Order of two Bloch levels at Γ in a body-centred cubic lattice with space group I4̄3d

A particle in the infinite continuum has H = −∇² + V, with

V = 0.3 C₁ + 0.3 C₂
C₁ = cos(2x + 2y) + cos(2x − 2y) + cyclic
C₂ = sin 3x cos y + cos 3x sin z + cyclic

Lengths are in units of a/2π and energies of (2πħ/a)²/2m, for a cube of side a. Reciprocal vectors G = (h, j, l) have integer entries with h + j + l even, and |G|² = h² + j² + l².

At Bloch vector k = (0, 0, 0), sector A is even under (x, y, z) → (x + π/2, −z + 3π/2, −y + π/2) and (−x + 3π/2, −z + π/2, y + π/2). Sector B is even under (y, z, x), and odd under (−y + 3π/2, −x + π/2, z + π/2). Bound their lowest levels, E_A and E_B, and Δ = E_B − E_A. “+ cyclic” adds the two images, under x → y → z → x, of all the terms before it in its sum.

Bounds are rounded outwards (lower ones down, upper ones up). Percentages, and bounds on Δ for this V, come from the printed numbers.

Term by term V ≥ −(0.3×6 + 0.3×6) = −3.6, and subdividing the cell proves V ≥ v = −1.45.

Sector A has symmetrized waves of kinetic energy 0, 2, 4, …, of which 23 are needed.

function | kinetic energy t | mean square
f₁ = 1 | 0 | 1
f₂ = cos 2x sin y cos z | 6 | 1/8
f₃ = cos x cos 2y sin z + sin x cos y cos 2z | 6 | 1/4
f₄ = cos 2x cos 2y + cos 2x cos 2z | 8 | 1/2
f₅ = cos 2y cos 2z | 8 | 1/4
f₆ = sin 3x cos y + cos 3x sin z | 10 | 1/2
f₇ = sin x cos 3y + cos x sin 3z | 10 | 1/2
f₈ = sin 3y cos z + sin y cos 3z | 10 | 1/2
f₉ = cos 2x sin 3y cos z − cos 2x sin y cos 3z | 14 | 1/4
f₁₀ = sin x cos 3y cos 2z − cos x cos 2y sin 3z | 14 | 1/4
f₁₁ = cos 4x | 16 | 1/2
f₁₂ = cos 4y + cos 4z | 16 | 1
f₁₃ = sin 3x cos 3y cos 2z + cos 3x cos 2y sin 3z | 22 | 1/4
f₁₄ = cos 2x sin 3y cos 3z | 22 | 1/8
f₁₅ = cos 4x cos 2y cos 2z | 24 | 1/8
f₁₆ = cos 2x cos 4y cos 2z + cos 2x cos 2y cos 4z | 24 | 1/4
f₁₇ = sin 5x cos y − cos 5x sin z | 26 | 1/2
f₁₈ = sin x cos 5y − cos x sin 5z | 26 | 1/2
f₁₉ = cos 5x cos 2y sin z + sin 5x cos y cos 2z | 30 | 1/4
f₂₀ = cos 2x sin 5y cos z + cos 2x sin y cos 5z | 30 | 1/4
f₂₁ = cos 4x cos 4y + cos 4x cos 4z | 32 | 1/2
f₂₂ = sin 5x cos 3y + cos 5x sin 3z | 34 | 1/2
f₂₃ = sin 3x cos 5y + cos 3x sin 5z | 34 | 1/2

C₁f₁ = 2 f₄ + 2 f₅
C₂f₁ = f₆ + f₇ + f₈
Vf₁ = 0.6 f₄ + 0.6 f₅ + 0.3 f₆ + 0.3 f₇ + 0.3 f₈
C₁f₄ = f₁ + f₄ + 2 f₅ + f₁₁ + (1/2) f₁₂ + 2 f₁₅ + f₁₆ + (1/2) f₂₁
C₂f₄ = f₂ + (1/2) f₃ + (1/4) f₆ + (1/4) f₇ + (1/2) f₉ − (1/2) f₁₀ + (1/2) f₁₃ + f₁₄ + (1/4) f₁₇ − (1/4) f₁₈ + (1/2) f₁₉ + (1/2) f₂₀ + (1/4) f₂₂ + (1/4) f₂₃
Vf₄ = 0.3 f₁ + 0.3 f₂ + 0.15 f₃ + 0.3 f₄ + 0.6 f₅ + 0.075 f₆ + 0.075 f₇ + 0.15 f₉ − 0.15 f₁₀ + 0.3 f₁₁ + 0.15 f₁₂ + 0.15 f₁₃ + 0.3 f₁₄ + 0.6 f₁₅ + 0.3 f₁₆ + 0.075 f₁₇ − 0.075 f₁₈ + 0.15 f₁₉ + 0.15 f₂₀ + 0.15 f₂₁ + 0.075 f₂₂ + 0.075 f₂₃

So f₁ has energy θ = 0, and squared couplings (after normalization) w₄ = 0.6²/2 = 0.18, w₅ = 0.6²/4 = 0.09, w₆ = 0.3²/2 = 0.045, w₇ = 0.3²/2 = 0.045 and w₈ = 0.3²/2 = 0.045. Orthogonal to f₁ and f₄, H ≥ t + v ≥ 2 − 1.45 = 0.55. So E = −0.0488 is a lower bound if the Schur complement of H − E on f₁ and f₄ is nonnegative. Each other function lowers that by at most the product of its couplings over t + v − E, which leaves [[a, b], [b, c]], with
a = 0.0488 − 0.09/6.5988 − 0.135/8.5988 ≥ 0.01946
c = 4.1744 − 0.016875/4.5988 − 0.09/6.5988 − 0.005625/8.5988 − 0.01125/12.5988 − 0.0675/14.5988 − 0.016875/20.5988 − 0.0675/22.5988 − 0.005625/24.5988 − 0.01125/28.5988 − 0.01125/30.5988 − 0.005625/32.5988 ≥ 4.14595
|b| = |0.3 − 0.09/6.5988 − 0.0225/8.5988| ≤ 0.28375
As a > 0 and ac ≥ b², E_A ≥ −0.0488. From above, f₁ + u f₄ has energy (0.6 u + 4.15 u²)/(1 + 0.5 u²), and u = −0.072 gives E_A ≤ −0.0216.

Sector B starts at t = 2, 4, 10, …, of which ten are needed.

function | t | mean square
g₁ = sin(x + y) + sin(x − y) + cyclic | 2 | 3
g₂ = cos 2x + cos 2y + cos 2z | 4 | 3/2
g₃ = sin 3x cos y − cos 3x sin z + cyclic | 10 | 3/2
g₄ = cos 2x cos 2y cos 2z | 12 | 1/8
g₅ = sin 3x sin 2y cos z + cos 3x sin y sin 2z + cyclic | 14 | 3/4
g₆ = cos 3x cos 2y sin z + sin 3x cos y cos 2z + cyclic | 14 | 3/4
g₇ = sin 4x cos y sin z + cyclic | 18 | 3/8
g₈ = sin(3x + 3y) + sin(3x − 3y) + cyclic | 18 | 3
g₉ = cos 4x cos 2y + cos 4x cos 2z + cyclic | 20 | 3/2
g₁₀ = sin 5x cos y + cos 5x sin z + cyclic | 26 | 3/2

C₁g₁ = −(1/2) g₁ + g₃ + 2 g₆ + (1/2) g₈
C₂g₁ = g₂ + g₅ + 2 g₇ − (1/2) g₉
Vg₁ = −0.15 g₁ + 0.3 g₂ + 0.3 g₃ + 0.3 g₅ + 0.6 g₆ + 0.6 g₇ + 0.15 g₈ − 0.15 g₉
C₁g₂ = 2 g₂ + 6 g₄ + g₉
C₂g₂ = (1/2) g₁ + (1/2) g₃ + g₆ + (1/2) g₈ + (1/2) g₁₀
Vg₂ = 0.15 g₁ + 0.6 g₂ + 0.15 g₃ + 1.8 g₄ + 0.3 g₆ + 0.15 g₈ + 0.3 g₉ + 0.15 g₁₀

Here θ = 2 − 0.15 = 1.85, and w₂ = 0.3²/2 = 0.045, w₃ = 0.3²/2 = 0.045, w₅ = 0.3²/4 = 0.0225, w₆ = 0.6²/4 = 0.09, w₇ = 0.6²/8 = 0.045, w₈ = 0.15² = 0.0225 and w₉ = 0.15²/2 = 0.01125. Keeping g₁ and g₂, with E = 1.8128 below 10 − 1.45:
a = 0.0372 − 0.045/6.7372 − 0.1125/10.7372 − 0.0675/14.7372 − 0.01125/16.7372 ≥ 0.01479
c = 1.3936 − 0.01125/6.7372 − 0.135/8.7372 − 0.0225/10.7372 − 0.0225/14.7372 − 0.045/16.7372 − 0.01125/22.7372 ≥ 1.36967
|b| = |0.15 − 0.0225/6.7372 − 0.045/10.7372 − 0.0225/14.7372 + 0.0225/16.7372| ≤ 0.14229
As a > 0 and ac ≥ b², E_B ≥ 1.8128. From above, g₁ + u g₂ has energy (1.85 + 0.3 u + 2.3 u²)/(1 + 0.5 u²), and u = −0.11 gives E_B ≤ 1.8338.

So far 1.8344 ≤ Δ ≤ 1.8826, which already puts A lower. Now let P project on a sector's n functions of least kinetic energy, listed above or not. Ritz's upper bound ignores the rest. Schur's lower bound keeps the couplings to them, but lowers V to −1.45 among them. Aronszajn's lowers W = V + 1.45 ≥ 0 to WP(PWP)⁻¹PW, and also bounds the second level, which Temple's inequality needs.

sector | n | Ritz (upper) | Schur | Aronszajn | Temple | (upper − best lower)/splitting | time
A | 1 | 0.000 | −0.057 | −0.055 | −0.737 | 3.0% | 4 ms
A | 3 | 0.000 | −0.057 | −0.055 | −0.224 | 3.0% | 4 ms
A | 7 | 0.000 | −0.057 | −0.054 | −0.224 | 2.9% | 5 ms
A | 18 | −0.04413 | −0.04427 | −0.04427 | −0.04551 | 0.0075% | 6 ms
A | 43 | −0.044238 | −0.044254 | −0.044254 | −0.044476 | 0.00086% | 11 ms
B | 1 | 1.850 | 1.769 | 1.774 | 1.492 | 4.1% | 5 ms
B | 3 | 1.829 | 1.814 | 1.814 | 1.763 | 0.81% | 4 ms
B | 7 | 1.8207 | 1.8157 | 1.8157 | 1.7931 | 0.27% | 5 ms
B | 16 | 1.8161339 | 1.8161264 | 1.8161264 | 1.8160410 | 0.00040% | 5 ms

Hence 1.8603644 ≤ Δ ≤ 1.8603879, and A is lower. Among all the levels at this k (uncertified), E_A is band 1.

First-order perturbation theory gives Δ = 1.85. Second order gives 0 − 0.27/8 − 0.135/10 ≈ −0.04725 for A, which is provably too low, by about 0.16% of |Δ|. For B it gives 1.85 − 0.045/2 − 0.045/8 − 0.1125/12 − 0.0675/16 − 0.01125/18 ≈ 1.80766, which is provably too low, by about 0.46% of |Δ|.

By Hellmann–Feynman, ⟨C⟩ is a level's slope in that term's amplitude. Every term has mean 0 in f₁. The means in the converged states are uncertified, and the last column is proved.

term | mean in state A | in g₁ | in state B | Δ without the term
C₁ | −0.20 | −1/2 | −0.57 | [1.98, 1.99]
C₂ | −0.09 | 0 | −0.13 | [1.86, 1.87]